Bound states of a network with five attractive vertices and two leads

The wires are BC, BD, CF, DG, EG, FH, GJ, IJ of length 1; AB, AI, CE, HI of length 2. Half-infinite leads start at F and J. A continuous ψ has the energy ∫ψ′² + Σαψ(vertex)², with α = −1 at A and D; α = −1/2 at B, H and J; α = 0 at I; α = 1 at E and G; α = 2 at C; α = 3 at F. Count the levels λ = −κ² below the continuum, and bound them.

Bounds on λ and κ are rounded outwards (lower ones down, upper ones up), and for the supersolution κ coth κℓ is rounded down and κ/sinh κℓ up. Percentages and factors come from the printed bounds, and are rounded up.

For given vertex values, named after the vertices, the least energy is approached with ψ linear on the wires and nearly constant on the leads:

2B² + 9C²/2 + D² + 5E²/2 + 5F² + 4G² + H² + 2I² + 3J²/2 − AB − AI − 2BC − 2BD − CE − 2CF − 2DG − 2EG − 2FH − 2GJ − HI − 2IJ
= (D − B − G)² + (5/2)(E − C/5 − 2G/5)² + 5(F − C/5 − H/5)² + (4/5)(H − C/4 − 5I/8)² + (3/2)(J − 2G/3 − 2I/3)² + (B − A/2 − C − G)² − (1/4)(A + 2C + 2G + 2I)² + (83/20)(C − 4G/83 + 35I/166)² + (479/249)(G + 187I/958)² + (1689/958)I².

With one negative square, there is exactly one negative level.

Cutting every wire at its midpoint lowers all levels, and forcing ψ = 0 at a vertex's neighbours raises the lowest. Either way, each attractive vertex is left at the centre of a star, whose κ solves one equation.

vertex | cut star | pinned star
A | κ[2 tanh(κ)] = 1, κ ≤ 0.772 | unbound: Σ1/ℓ = 1 ≥ 1
B | κ[2 tanh(κ/2) + tanh(κ)] = 1/2, κ ≤ 0.514 | unbound: Σ1/ℓ = 5/2 ≥ 1/2
D | κ[2 tanh(κ/2)] = 1, κ ≤ 1.044 | unbound: Σ1/ℓ = 2 ≥ 1
H | κ[tanh(κ/2) + tanh(κ)] = 1/2, κ ≤ 0.602 | unbound: Σ1/ℓ = 3/2 ≥ 1/2
J | κ[1 + 2 tanh(κ/2)] = 1/2, κ ≤ 0.367 | unbound: Σ1/ℓ = 2 ≥ 1/2

So λ₁ ≥ −1.09. No pinned star binds, though the network does.

For given vertex values, the least energy plus κ²∫ψ² is a quadratic form. Its matrix Q has the diagonal α + κ×(leads) + Σκ coth κℓ and the off-diagonals −κ/sinh κℓ. At κ = 0.51, (κ coth κℓ, κ/sinh κℓ) is (1.085, 0.958) for ℓ = 1; (0.662, 0.423) for ℓ = 2. Rounded down and applied to (51, 24, 6, 28, 5, 3, 10, 8, 15, 11), Q gives

A: 0.324×51 − 0.423×(24 + 15) = 0.027
B: 2.332×24 − 0.423×51 − 0.958×(6 + 28) = 1.823
C: 4.832×6 − 0.958×(24 + 3) − 0.423×5 = 1.011
D: 1.170×28 − 0.958×(24 + 10) = 0.188
E: 2.747×5 − 0.423×6 − 0.958×10 = 1.617
F: 5.680×3 − 0.958×(6 + 8) = 3.628
G: 4.255×10 − 0.958×(28 + 5 + 11) = 0.398
H: 1.247×8 − 0.958×3 − 0.423×15 = 0.757
I: 2.409×15 − 0.423×(51 + 8) − 0.958×11 = 0.64
J: 2.180×11 − 0.958×(10 + 15) = 0.03

Such a positive vector with no negative row (a supersolution) makes Q positive semidefinite, so λ₁ ≥ −0.2601. In general Q has one negative pivot for each level below −κ². Take the pivots from A to J.

At κ = 0.497 they are 0.310, 1.73, 4.28, 0.563, 2.69, 5.41, 2.18, 1.06, 0.933, 0.042, and at 0.496 the negative one is J's −0.013, so −0.24701 ≤ λ₁ ≤ −0.24601.

Against that upper bound, κ² of the deepest cut star overstates the binding energy by at most a factor of 4.5, and the supersolution, with κ set just above the numerical ground state's, overstates it by at most 5.8%.

With R the inverse of the zero-energy form's matrix, changing one α by −1/Rᵥᵥ makes that form singular, and a level passes through zero.

vertex | α | Rᵥᵥ | the count becomes
A | −1 | 0.02368 | 2 for α < about −43.2
B | −1/2 | 0.5672 | 2 for α < about −2.26
C | 2 | 0.2697 | 2 for α < about −1.71
D | −1 | 2.330 | 2 for α < about −1.43
E | 1 | 569/1126 | 2 for α < −557/569 ≈ −0.979
F | 3 | 905/3378 | 2 for α < −663/905 ≈ −0.733
G | 1 | 0.5414 | 2 for α < about −0.847
H | −1/2 | 816/563 | 2 for α < −971/816 ≈ −1.19
I | 0 | 0.5672 | 2 for α < about −1.76
J | −1/2 | 1.061 | 2 for α < about −1.44